Casimir bounds for spins 2 on a butterfly with four outer sites

All 8 sites have spin s = 2. H = Σ J Sᵢ·Sⱼ over 13 bonds:
J = 4 on 1–5, 1–6, 2–7, 2–8
J = 1 on 1–2, 3–5, 3–7, 4–6, 4–8
J = −1 on 1–3, 1–4, 2–3, 2–4
Bound E₀, the lowest of its 390,625 energies, by splitting H into solvable pieces.

Bounds are rounded outwards (lower ones down, upper ones up). Gaps, the slack and its shares come from the printed numbers.

If H is a sum of pieces, E₀ is at least the sum of their lowest eigenvalues. S(A) sums the spins on the sites A, so S(A)² = Σ s(s+1) + 2Σ Sᵢ·Sⱼ. Two such spins of sizes a and b, coupled to c (written a ⊗ b → c), have S(A)·S(B) = [c(c+1) − a(a+1) − b(b+1)]/2. Images are under the 4 symmetries generated by (3 4)(5 6)(7 8) and (1 2)(5 7)(6 8).

Minimizing each bond, E₀ ≥ −5×2×(2 + 1) − 4×2×2 − 4×4×2×(2 + 1) = −142. That would need S₁·S(2,5,6) = −3×6 = −18, below its minimum −14.

A star is a site with some of its neighbours. A linear program shares the couplings among stars:
  0.5 S₁·S(2,5,6) ≥ −0.5×2×(6 + 1) = −7; likewise S₂·S(1,7,8)
  2.5 S₁·S(5,6) ≥ −2.5×2×(4 + 1) = −25; likewise S₂·S(7,8)
  S₅·S(1,3) ≥ −2×(4 + 1) = −10; likewise S₆·S(1,4), S₇·S(2,3) and S₈·S(2,4)
  −S₁·S₃ ≥ −2×2 = −4; likewise S₁·S₄, S₂·S₃ and S₂·S₄
Pairs in several pieces get their full J: 2×0.5 = 1 on 1–2; 2.5 + 1 + 0.5 = 4 on 1–5 (and pairs equivalent by symmetry). So E₀ ≥ −2×7 − 2×25 − 4×10 − 4×4 = −120. Triangles such as S(1,2,3)² gain nothing. Bicliques such as S(1,2)·S(3,4) gain nothing.

S(A)², S(B)² and S(A)·S(B) commute, so mixed pieces are solvable too, bonded or not:
  −S(1,2)·S(3,4) + 0.5 S(1,2)² is least at 4 ⊗ 4 → 8: −16 + 0.5×20 = −6
  3 S₁·S(5,6) ≥ −3×2×(4 + 1) = −30; likewise S₂·S(7,8)
  S₅·S(1,3) ≥ −2×(4 + 1) = −10; likewise S₆·S(1,4), S₇·S(2,3) and S₈·S(2,4)
Pairs in several pieces get their full J: 3 + 1 = 4 on 1–5 (and pairs equivalent by symmetry). Subtract the squares' s(s+1) terms, 1×6 = 6. So E₀ ≥ −6 − 2×30 − 4×10 − 6 = −112.

Any state's mean energy bounds E₀ from above. A collinear state with 5, 6, 7, 8 down frustrates 1–2 and gives −4×16 − 8×4 + 4 = −92. In a coupled state Sᵢ acts as gᵢS(A) (projection theorem), with g = 1 at first. Joining A to B adds the energy K times the product S(A)·S(B), where K = Σ J gᵢgⱼ over the bonds between them:
  Align S(3,4) to 4: g = 1/2.
  Align S(5,6) to 4: g = 1/2.
  Align S(7,8) to 4: g = 1/2.
  S₂ with S(7,8), 2 ⊗ 4 → 2: product (6 − 6 − 20)/2 = −10, K = 2×4×(1/2) = 4, energy −40; g scales by (6 − 10)/6 = −2/3 and 5/3.
  S(2,7,8) with S(3,4), 2 ⊗ 4 → 2: product (6 − 6 − 20)/2 = −10, K = −2×1×(−2/3)×(1/2) + 2×1×(1/2)×(5/6) = 1.5, energy −15; g scales by (6 − 10)/6 = −2/3 and 5/3.
  S₁ with S(2,3,4,7,8), 2 ⊗ 2 → 4: product (20 − 6 − 6)/2 = 4, K = 1×(4/9) − 2×1×(5/6) = −11/9, energy −44/9; g scales by 1/2 and 1/2.
  S(1,2,3,4,7,8) with S(5,6), 4 ⊗ 4 → 0: product (0 − 20 − 20)/2 = −20, K = 2×4×(1/2)×(1/2) + 2×1×(5/12)×(1/2) = 29/12, energy −145/3.
So E₀ ≤ −40 − 15 − 44/9 − 145/3 = −974/9, with S = 0.

method | certified E₀ | relative gap to −109.25
13 bonds | ≥ −142.00 | 30%
+ 78 stars | ≥ −120.00 | 9.8%
+ 6 triangles | ≥ −120.00 | 9.8%
+ 5 bicliques | ≥ −120.00 | 9.8%
7 pieces as above | ≥ −112.00 | 2.5%
SDP, ⟨O†O⟩ ≥ 0 for O linear in the spins (10 moments, <0.1 s) | ≥ −138.01 | 26%
SDP, O quadratic (128 moments, 0.1 s) | ≥ −109.43 | 0.16%
collinear | ≤ −92.00 | 16%
coupled | ≤ −108.22 | 0.94%
matrix-product state (60 multiplets kept, S = 0, 0.5 s) | ≤ −109.25 | 0

Uncertified ⟨Sᵢ·Sⱼ⟩, averaged over images, in the matrix-product state (coupled state in brackets): 2.56 (1.78) on 1–2, 3.58 (3.33) on 1–3, −4.96 (−5.00) on 1–5, −4.51 (−4.17) on 3–5. The last split's slack, −109.25 + 112 = 2.75, divides among its pieces by how far their means in that state (from unrounded correlations) exceed their minima:
piece | mean | minimum | share with images
S₅·S(1,3) | −9.478 | −10 | 76%
3 S₁·S(5,6) | −29.79 | −30 | 15%
−S(1,2)·S(3,4) + 0.5 S(1,2)² | −5.76 | −6 | 9%